Forces and potentials from energy bounds for ¹Σ⁺ and ³Σ⁺ in BeHe₂⁶⁺ (line with spacings R and 3R/2, R = 1 bohr)

Two electrons move in the continuum around fixed nuclei: He(1), He(2) and Be lie on a line in that order, with spacings R and 3R/2, where R = 1. In atomic units Ĥ = h₁ + h₂ + 1/r₁₂, with h = −∇²/2 − 2/r_He(1) − 2/r_He(2) − 4/r_Be. Energies omit the nuclear repulsion, 4/1 + 8/1.5 + 8/2.5 ≈ 12.533. The point group is C∞v, of whose rotations about the z axis only multiples of 45° are used to sort the states. In each of the sectors ¹Σ⁺ (totally symmetric) and ³Σ⁺, the levels are E₀ ≤ E₁ ≤ …, with each multiplet counted once. What does an enclosure of E₀ prove about the exact state?

Bounds are rounded outwards (lower ones and ρ down, upper ones up), and the factor 2λ + 2c − s is rounded up. Relative widths come from the printed numbers.

Certified lower bounds on the levels of h include −10.155 (1σ), −6.649 (2σ), −4.903 (3σ) and −3.569 (4σ). Their sums bound the levels of Ĥ, as the repulsion is positive. Bazley's projection, 1/r₁₂ ≥ (Q r₁₂ Q)⁻¹ with Q spanned by the pairs of 35 orbitals, restores part of it:

sector | some low configurations without repulsion | Bazley's E₀ ≥ | Bazley's E₁ ≥
¹Σ⁺ | (1σ)² −20.310, 1σ 2σ −16.804, 1σ 3σ −15.058 | −18.216 | −16.168
³Σ⁺ | 1σ 2σ −16.804, 1σ 3σ −15.058, 1σ 4σ −13.724 | −16.199 | −14.464

A normalized ψ of K correlated Gaussians has λ = ⟨Ĥ⟩ and r = (Ĥ − λ)ψ. Even with half its kinetic energy, h is certified to stay above −21. So with T the electrons' kinetic energy and any s > 0, Ĥ + c ≥ (T + s)/2 for c = 42 + s/2. Given ρ ≤ E₁ and μ ≥ ⟨r|(Ĥ + c)⁻¹|r⟩, the weighted Temple inequality bounds λ − E₀ by ε = μ(ρ + c)/(ρ − λ). Where Bazley's bound on E₀ is closer, ε is the distance to that. The part χ of ψ orthogonal to the exact state lies above ρ and has ⟨χ|Ĥ − E₀|χ⟩ ≤ ε, so ‖χ‖² ≤ b = ε/(ρ − λ) and ⟨χ|T|χ⟩ ≤ τ = 2ε + (2λ + 2c − s)b. By hydrogen's inequality ⟨χ|1/r|χ⟩ ≤ ‖χ‖‖∇χ‖, its 1/r₁₂ is at most √(bτ), and its Σ1/r over both electrons twice that. For an operator A ≥ 0, √⟨A⟩ obeys the triangle inequality, so the exact mean lies between the two values (√⟨ψ|A|ψ⟩ ± √⟨χ|A|χ⟩)², once the larger is divided by 1 − b. Each step is rounded outwards, with μ covering the rounding of λ, and each ± has one more unit in its last digit for the rounding of the root before it.

¹Σ⁺ has ρ = −16.168, s = 10 and c = 47. Some smaller bases give:

K | λ | μ | ε | b | τ | √(T in ψ) ± √τ | exact T
32 | −17.9806 | 0.00135 | 0.0230 | 0.0127 | 0.657 | 3.663 ± 0.812 | [8, 21]
64 | −17.98111 | 0.000126 | 0.00215 | 0.00119 | 0.0615 | 3.663 ± 0.249 | [11.6, 15.4]
128 | −17.981158 | 7.50×10⁻⁶ | 0.000128 | 7.06×10⁻⁵ | 0.00365 | 3.6629 ± 0.0606 | [12.97, 13.87]

At K = 256 (42 s), λ = −17.9811606 and μ = 1.37×10⁻⁶. Rounding up, ε = 0.0000233, b = 0.0000233/1.8131606 = 1.29×10⁻⁵, τ = 2·0.0000233 + 48.04·1.29×10⁻⁵ = 0.000667 and √(bτ) = 9.28×10⁻⁵.

A | mean in ψ | its root ± √(bound in χ) | exact mean | relative width
T | 13.41680 | 3.6629 ± 0.0260 | [13.22, 13.61] | 2.9%
1/r₁₂ | 2.146299 | 1.46503 ± 0.00965 | [2.118, 2.175] | 2.7%
Σ1/r_He(1) | 0.82058 | 0.9059 ± 0.0138 | [0.795, 0.846] | 6.2%
Σ1/r_He(2) | 1.39799 | 1.1824 ± 0.0138 | [1.365, 1.431] | 4.7%
Σ1/r_Be | 7.27678 | 2.6976 ± 0.0138 | [7.20, 7.36] | 2.2%

³Σ⁺ has ρ = −14.464, s = 10 and c = 47. Some smaller bases give:

K | λ | μ | ε | b | τ | √(T in ψ) ± √τ | exact T
32 | −16.182 | 0.00586 | 0.017 | 0.00990 | 0.546 | 3.249 ± 0.740 | [6.2, 16.1]
64 | −16.1847 | 0.000598 | 0.0114 | 0.00663 | 0.366 | 3.249 ± 0.606 | [6.9, 15.0]
128 | −16.184977 | 4.32×10⁻⁵ | 0.000817 | 0.000475 | 0.0262 | 3.249 ± 0.163 | [9.5, 11.7]

At K = 256 (41 s), λ = −16.184992 and μ = 6.51×10⁻⁶. Rounding up, ε = 0.000124, b = 0.000124/1.720992 = 7.21×10⁻⁵, τ = 2·0.000124 + 51.64·7.21×10⁻⁵ = 0.00398 and √(bτ) = 0.000536.

A | mean in ψ | its root ± √(bound in χ) | exact mean | relative width
T | 10.55731 | 3.2492 ± 0.0632 | [10.15, 10.98] | 7.9%
1/r₁₂ | 0.59116 | 0.7689 ± 0.0233 | [0.555, 0.628] | 12%
Σ1/r_He(1) | 1.78784 | 1.3371 ± 0.0329 | [1.70, 1.88] | 10%
Σ1/r_He(2) | 2.67854 | 1.6366 ± 0.0329 | [2.57, 2.79] | 8.2%
Σ1/r_Be | 4.60017 | 2.1448 ± 0.0329 | [4.46, 4.75] | 6.3%

The total energy E is E₀ ∈ [λ − ε, λ] plus the centres' own [12.5333, 12.5334]. The virial theorem gives the force on a uniform stretch, −R dE/dR = E + ⟨T⟩:

state | E | E + ⟨T⟩ | dE/dR | the frame tends to
¹Σ⁺ | [−5.4479, −5.4477] | [7.7721, 8.1623] | [−8.17, −7.77] | expand
³Σ⁺ | [−3.6519, −3.6515] | [6.4981, 7.3285] | [−7.33, −6.49] | expand

The exact means are ordered as follows.
T: ³Σ⁺ < ¹Σ⁺
1/r₁₂: ³Σ⁺ < ¹Σ⁺
Σ1/r_He(1): ¹Σ⁺ < ³Σ⁺
Σ1/r_He(2): ¹Σ⁺ < ³Σ⁺
Σ1/r_Be: ³Σ⁺ < ¹Σ⁺